Gap of a frustration-free condensate with 3 modes

N bosons with annihilators a, b, c have the Hamiltonian H/N, where H = B₁†B₁ + B₂†B₂ + B₃†B₃ + B₄†B₄ + B₅†B₅ and
B₁ = 2a² − ac
B₂ = ab − ac
B₃ = 2ab − bc
B₄ = 2ab − c²
B₅ = b² − bc
Bound the least nonzero level Δ as N → ∞.

All bounds are rounded outwards (lower ones down, upper ones up). The percentage width comes from the printed bounds.

H is a sum of positive terms hᵢⱼ, one for each pair of particles. On monomials in the creation operators it acts by differentiation, and is an integer matrix. Two particles: H = [[8,0,−2,0,0,0], [0,9,−1,0,−2,−4], [−4,−1,2,0,0,0], [0,0,0,2,−1,0], [0,−2,0,−2,2,0], [0,−2,0,0,0,2]] on a²,ab,ac,b²,bc,c². So a pair term has norm at most 10.592.

Upper bounds. A condensate φ on which every B vanishes has zero energy. Move one boson to an eigenvector of the weighted sum of ∇B∇Bᵀ/|φ|². That state is an eigenstate of H/N up to an error of order 1/√N, so each nonzero eigenvalue x is at least Δ. For example, by amplitudes a:b:c,
1:2:2 has [[36,8,−26], [8,9,−13], [−26,−13,26]]/9, x(9x² − 71x + 65) = 0, so Δ ≤ (71 − √2701)/18 ≤ 1.0572.

Lower bounds. H² sums products of pair terms that coincide (≥ 0), share one particle (T) or are disjoint (R ≥ 0). If T + tR ≥ κH for n particles and some fixed t, averaging over the n-subsets of N particles gives T + tR(n − 3)/(N − 3) ≥ κH(N − 2)/(n − 2). For large N the left side is at most H², so Δ ≥ κ/(n − 2). For n = 3, κ is the least generalized eigenvalue away from the zero mode. On the class of connected states on which H acts:
a³,a²b,a²c,ab²,abc,ac²,b³,b²c,bc²,c³: H = [[24,0,−4,0,0,0,0,0,0,0], [0,26,−2,0,−4,−4,0,0,0,0], [−12,−2,12,0,0,−4,0,0,0,0], [0,0,0,20,−2,0,0,−4,−4,0], [0,−8,0,−4,13,−2,0,0,−4,−12], [0,−4,−4,0,−1,6,0,0,0,0], [0,0,0,0,0,0,6,−2,0,0], [0,0,0,−4,0,0,−6,6,−2,0], [0,0,0,−4,−2,0,0,−2,6,0], [0,0,0,0,−2,0,0,0,0,6]], T = [[408,4,−104,0,0,16,0,0,0,0], [12,468,−38,8,−110,−68,0,0,16,48], [−312,−38,114,0,8,−28,0,0,0,0], [0,8,0,246,−43,4,12,−52,−44,24], [0,−220,16,−86,126,8,0,16,−20,−96], [48,−68,−28,4,4,32,0,0,0,0], [0,0,0,4,0,0,30,−16,4,0], [0,0,0,−52,8,0,−48,42,−8,0], [0,16,0,−44,−10,0,12,−8,32,0], [0,16,0,8,−16,0,0,0,0,24]], κ = 0.3527
So Δ ≥ 0.352.

Lower bounds on Δ as n grows. Knabe's version uses only the n-particle gap ε and the pair term's norm, and the other columns are κ/(n − 2):
n | largest matrix | gap ε of H ≥ | Knabe (ε − 10.592)/(n − 2) | t = 0 | t = 1 | t = 100 | seconds
3 | 10 | 1.842 | none | 0.352 | 0.352 | 0.352 | 0.02
4 | 15 | 2.91 | none | 0.554 | 0.650 | 1.029 | 0.02
5 | 21 | 3.976 | none | 0.654 | 0.772 | 1.044 | 0.02
7 | 36 | 6.099 | none | 0.759 | 0.879 | 1.0512 | 0.02
10 | 66 | 9.276 | none | 0.835 | 0.943 | 1.0538 | 0.03
15 | 136 | 14.56 | 0.305 | 0.893 | 0.986 | 1.0552 | 0.09
25 | 351 | 25.13 | 0.632 | 0.938 | 1.016 | 1.0561 | 0.8

So 1.0561 ≤ Δ ≤ 1.0572, a width of 0.10% of the upper bound. A worst state (uncertified) at n = 25, t = 100 has mean composition 12:45:43%, against 11:44:44% (100% in all before rounding) for the best condensate above.